Slowest relaxation of a stirred mixture of 4 species

N particles react by
2A ⇌ A + C, k = 1 forward, 3 back
2A ⇌ B + D, k = 2 forward, 9 back
A + B ⇌ A + C, k = 1 forward, 1 back
A + C ⇌ 2B, k = 1 forward, 3 back
A + C ⇌ 2D, k = 4 forward, 3 back
2C ⇌ 2D, k = 4 forward, 1 back
at rates k·nn′/N, or k·n(n − 1)/N for like reactants. Bound the master equation's least nonzero decay rate Δ, over all compositions, as N → ∞.

All bounds are rounded outwards (lower ones down, upper ones up). The percentage width comes from the printed bounds.

Write dp/dt = −Hp/N. Detailed balance holds at A:B:C:D = 3:1:1:2, so H is similar to a sum of positive terms hᵢⱼ, one for each pair of particles. Two particles: H = [[6,0,−3,0,−9,0,0], [0,1,−1,0,0,0,0], [−2,−1,9,−6,0,0,−6], [0,0,−1,6,0,0,0], [−4,0,0,0,9,0,0], [0,0,0,0,0,8,−2], [0,0,−4,0,0,−8,8]] on AA,AB,AC,BB,BD,CC,DD; and H = 0 on any other pair. So a pair term has norm at most 15.567.

Upper bounds. The fractions obey a′ = −5a² − 2ac + 3b² + 18bd + 3d², b′ = 2a² − ab + 3ac − 6b² − 9bd, c′ = a² + ab − 9ac + 3b² − 8c² + 5d², d′ = 2a² + 8ac − 9bd + 8c² − 8d². Near an equilibrium, linear observables are eigenfunctions up to an error of order 1/√N, so each nonzero eigenvalue x of the linearized dynamics is at least Δ. Its matrix is minus the Jacobian. For example, by composition A:B:C:D,
3:1:1:2 has [[32,−42,6,−30], [−14,33,−9,9], [2,−9,43,−20], [−20,18,−40,41]]/7, x(49x³ − 1043x² + 6036x − 9324) = 0, so Δ ≤ 2.493.

Lower bounds. H² sums products of pair terms that coincide (≥ 0), share one particle (T) or are disjoint (R ≥ 0). If T + tR ≥ κH for n particles and some fixed t, averaging over the n-subsets of N particles gives T + tR(n − 3)/(N − 3) ≥ κH(N − 2)/(n − 2). For large N the left side is at most H², so Δ ≥ κ/(n − 2).

Lower bounds on Δ as n grows. Knabe's version uses only the n-particle gap ε and the pair term's norm, and the other columns are κ/(n − 2):
n | largest matrix | gap ε of H ≥ | Knabe (ε − 15.567)/(n − 2) | t = 0 | t = 1 | t = 100 | seconds
3 | 20 | 0.9992 | none | fails (≈ −6.9) | fails (≈ −6.9) | fails (≈ −6.9) | 0.02
4 | 35 | 2.381 | none | fails (≈ −2.3) | fails (≈ −1.1) | 0.722 | 0.02
5 | 56 | 4.129 | none | fails (≈ −0.75) | 0.224 | 2.448 | 0.03
7 | 120 | 8.894 | none | 0.0773 | 1.21 | 2.474 | 0.08
10 | 286 | 19.29 | 0.465 | 0.410 | 2.03 | 2.482 | 0.4

So 2.482 ≤ Δ ≤ 2.493, a width of 0.44% of the upper bound. A worst state (uncertified) at n = 10, t = 100 has mean composition 39:17:15:29%, against 43:14:14:29% for the best equilibrium above.